Weighted cluster bounds for the t–J model on the anisotropic triangular lattice at n = 3/5

Spin-½ electrons move on an infinite two-dimensional lattice, and the operators c are projected so that no site is doubly occupied. The bond vectors, in the lattice basis, are of two types:
  α (sides): (1,0), (0,1), with t = −1, J = 0.5
  β (one diagonal): (1,1), with t = −0.3, J = 0.04
Each site has six bonds.

  H = Σ_bonds [−t T_ij + J(S_i·S_j − (1/4) n_i n_j)],

with T_ij = Σ_σ (c†_iσ c_jσ + h.c.), n_i = n_i↑ + n_i↓ and S_i the spin at i. There are n = 3/5 electrons per site, and e is the ground-state energy per site. How well do clusters of 2 to 10 sites bound e from below?

Bounds are rounded outwards (lower ones down, upper ones up), and levels are rounded down unless marked “about”. Unless stated otherwise, gaps and percentages come from the printed numbers.

Single bonds. Sharing each site's terms equally among its bonds writes H − μ Σ n_i, with μ = 1.6, as a sum of two-site operators h.
  α, 2 per cell: h = T_12 + 0.5 S_1·S_2 − 0.125 n_1 n_2 − (4/15)(n_1 + n_2). With N = 0 to 2 electrons the lowest levels are 0, −19/15 and −31/30.
  β, 1 per cell: h = 0.3 T_12 + 0.04 S_1·S_2 − 0.01 n_1 n_2 − (4/15)(n_1 + n_2). The levels are 0, −17/30 and −43/75.
A cell has ⟨Σ n_i⟩ = 0.6, so e ≥ 2 × (−1.2667) − 0.5734 + 1.6 × 0.6 = −2.1468.

Upper bounds come from trial states. Uncorrelated sites, filled at random, have energy −0.0936. A Fermi sea with one fixed spin direction on each site (a net spin of 0.30 per site) gives e ≤ −0.8386. Separate strips holding 5/6 of the bonds, in matrix-product states of bond dimension 120, give e ≤ −0.8993. A gap is the distance from a lower bound to −0.8993, relative to the energy −0.0936 + 0.8993 = 0.8057 gained over the uncorrelated sites.

Anderson's clusters. Averaging a ground state over the lattice's symmetries keeps its energy and gives equivalent terms equal means. So if a cluster operator h has the same total coefficient, for each type of term, as one cell of H − μ Σ n_i, then e − 0.6μ = ⟨h⟩, which is at least the lowest level λ of h over all sectors of particle number and Sᶻ. Each bound has its own best μ, and a cluster's means refer to a mixture of the lowest states of h with the right density. The table gives the lower bound on e when each total is shared equally, and when the shares are optimized. Sites are named by position, so 10 is the site at (1,0).
row | sites | shape | bonds | largest sector | equal weights | optimized | gap | seconds
(a) | 00 01 11 | triangle | 2α 1β | 6 | −1.5122 | −1.5057 | 75% | <0.1
(b) | 00 01 10 11 | two triangles | 4α 1β | 12 | −1.3465 | −1.3465 | 56% | <0.1
(c) | 00 01 02 11 12 | three triangles | 5α 2β | 30 | −1.3920 | −1.2934 | 49% | 0.3
(d) | 00 01 02 10 11 12 | four triangles | 7α 2β | 90 | −1.2451 | −1.2086 | 38% | 0.2
(e) | 00 01 10 11 12 21 | four triangles | 6α 3β | 90 | −1.3128 | −1.2358 | 42% | 0.2
(f) | 00 01 10 11 12 21 22 | six triangles | 8α 4β | 210 | −1.3150 | −1.2256 | 40% | 0.3
(g) | 00 01 02 10 11 12 21 22 | seven triangles | 10α 4β | 560 | −1.2151 | −1.1454 | 31% | 1
(h) | 00 01 02 10 11 12 20 21 22 | eight triangles | 12α 4β | 1680 | −1.1720 | −1.1262 | 28% | 2
(i) | 00 01 02 10 11 12 21 22 23 | eight triangles | 11α 5β | 1680 | −1.2153 | −1.1409 | 30% | 7
(j) | 00 01 02 10 11 12 13 21 22 23 | ten triangles | 13α 6β | 4200 | −1.1926 | −1.1101 | 26% | 7
With equal weights (c), (f), (i) and (j) each lose to some smaller cluster. Optimized, (g) with 8 sites beats every equal-weight row.

Number the sites as listed, from 1. Row (a) has bonds α 12 23, β 13. Its optimized weights, at μ = −0.62, round to
  h = 2(T_12 + T_23)/2 + 0.3 T_13 + (S_1·S_2 + S_2·S_3)/2 + 0.04 S_1·S_3 − 0.25(n_1 n_2 + n_2 n_3)/2 − 0.01 n_1 n_3 + 0.6(n_1 + n_3)/2 + 0.02 n_2.
With 0, 1, 2, … electrons the lowest levels are about 0.00, −1.134, −1.134, −0.13. The proved minimum gives e ≥ −1.1337 − 0.62 × 0.6 = −1.5057.

Row (c) has bonds α 12 23 24 35 45, β 14 25. Its optimized weights, at μ = 0.11, round to
  h = 0.41 T_12 + 0.47 T_23 + 0.71 T_24 + 0.18 T_35 + 0.23 T_45 + 0.23 T_14 + 0.07 T_25 + 0.59 S_1·S_2 − 0.16 S_2·S_3 + 0.42 S_2·S_4 + 0.06 S_3·S_5 + 0.09 S_4·S_5 + 0.08 S_1·S_4 − 0.04 S_2·S_5 + 0.13 n_1 n_2 + 0.28 n_2 n_3 − 0.36 n_2 n_4 + 0.04 n_3 n_5 − 0.34 n_4 n_5 − 0.37 n_1 n_4 + 0.36 n_2 n_5 + 0.29 n_1 − 0.49 n_2 − 0.43 n_3 + 0.66 n_4 − 0.14 n_5.
The levels are about 0.00, −1.16, −1.362, −1.359, −1.358, −0.94. The proved minimum gives e ≥ −1.3625 + 0.11 × 0.6 = −1.2965. A separate certificate, not shown, has less rounded coefficients, and its own minimum over all particle numbers gives −1.2934.

Row (d) has bonds α 12 14 23 25 36 45 56, β 15 26. Its optimized weights, at μ = 0.14, round to
  h = 0.55(T_12 + T_56)/2 + 0.35(T_14 + T_36)/2 + 0.66(T_23 + T_45)/2 + 0.44 T_25 + 0.3(T_15 + T_26)/2 + 0.36(S_1·S_2 + S_5·S_6)/2 + 0.08(S_1·S_4 + S_3·S_6)/2 + 0.32(S_2·S_3 + S_4·S_5)/2 + 0.24 S_2·S_5 + 0.04(S_1·S_5 + S_2·S_6)/2 − 0.1(n_1 n_4 + n_3 n_6)/2 − 0.1(n_2 n_3 + n_4 n_5)/2 − 0.05 n_2 n_5 − 0.01(n_1 n_5 + n_2 n_6)/2 − 0.12(n_2 + n_5)/2 − 0.02(n_3 + n_4)/2.
The levels are about 0.00, −0.72, −1.15, −1.293, −1.294, −1.20, −0.81. The proved minimum gives e ≥ −1.2937 + 0.14 × 0.6 = −1.2097. A separate certificate with less rounded coefficients gives −1.2086.

Row (h) has bonds α 12 14 23 25 36 45 47 56 58 69 78 89, β 15 26 48 59. In its certificate, at μ = 0.24, h is the sum over rows of the coefficient times the average of the operators.
operators | equal share | mean at equal shares (uncertified) | optimized coefficient, rounded
T_ij on α bonds, total 2:
  T_12, T_14, T_69, T_89 | 1/3 | −0.54 | 0.35
  T_23, T_36, T_47, T_78 | 1/3 | −0.57 | 0.48
  T_25, T_45, T_56, T_58 | 1/3 | −0.39 | 1.17
T_ij on β bonds, total 0.3:
  T_15, T_59 | 1/2 | −0.05 | 0.11
  T_26, T_48 | 1/2 | −0.06 | 0.19
S_i·S_j on α bonds, total 1:
  S_1·S_2, S_1·S_4, S_6·S_9, S_8·S_9 | 1/3 | −0.12 | 0.02
  S_2·S_3, S_3·S_6, S_4·S_7, S_7·S_8 | 1/3 | −0.04 | 0.22
  S_2·S_5, S_4·S_5, S_5·S_6, S_5·S_8 | 1/3 | −0.07 | 0.76
n_i n_j on α bonds, total −0.25:
  n_1 n_2, n_1 n_4, n_6 n_9, n_8 n_9 | 1/3 | 0.30 | −0.1
  n_2 n_3, n_3 n_6, n_4 n_7, n_7 n_8 | 1/3 | 0.27 | −0.16
  n_2 n_5, n_4 n_5, n_5 n_6, n_5 n_8 | 1/3 | 0.34 | 0.01
S_i·S_j on β bonds, total 0.04:
  S_1·S_5, S_5·S_9 | 1/2 | 0.02 | 0.09
  S_2·S_6, S_4·S_8 | 1/2 | −0.0007 | −0.05
n_i n_j on β bonds, total −0.01:
  n_1 n_5, n_5 n_9 | 1/2 | 0.38 | 0.07
  n_2 n_6, n_4 n_8 | 1/2 | 0.34 | −0.08
n_i, total −0.24:
  n_1, n_9 | 2/9 | 0.62 | −0.09
  n_2, n_4, n_6, n_8 | 4/9 | 0.59 | 0.01
  n_3, n_7 | 2/9 | 0.59 | 0.02
  n_5 | 1/9 | 0.63 | −0.18
The levels are about 0.00, −0.66, −0.95, −1.10, −1.20, −1.270, −1.271, −1.260, −1.224, −0.90. The proved minimum gives e ≥ −1.2713 + 0.24 × 0.6 = −1.1273. A separate certificate with less rounded coefficients gives −1.1262. Equal weights let ⟨T_25⟩ exceed ⟨T_23⟩ by 0.18, and the optimum brings both to about −0.49.

Reweighting (h) gains 0.0458, or 17% of its gap at equal weights. By the unrounded bounds of separate runs, reweighting only T_ij gives 45% of that gain, only S_i·S_j gives 20%, only n_i n_j gives 6% and only n_i gives 2%. Reweighting all but T_ij gives 54%, all but S_i·S_j gives 62%, all but n_i n_j gives 99% and all but n_i gives 99%.

The gap 0.2269 of (h) splits among the terms of H by the difference of their uncertified means:
term | coefficient per site | mean in the bound | in the best trial state | part of the gap
T_ij on α bonds | 2 | −0.490 | −0.382 | 0.216
S_i·S_j on α bonds | 1 | −0.075 | −0.061 | 0.014
n_i n_j on α bonds | −0.25 | 0.306 | 0.320 | −0.004
Three smaller terms, not listed, make up 0.001.

Result: −1.1101 ≤ e ≤ −0.8993, a gap of 26%. The lower bound comes from row (j), by a separate certificate that is not shown. The best mean-field energy found, −0.8386, is too high by 0.0607 to 0.2715.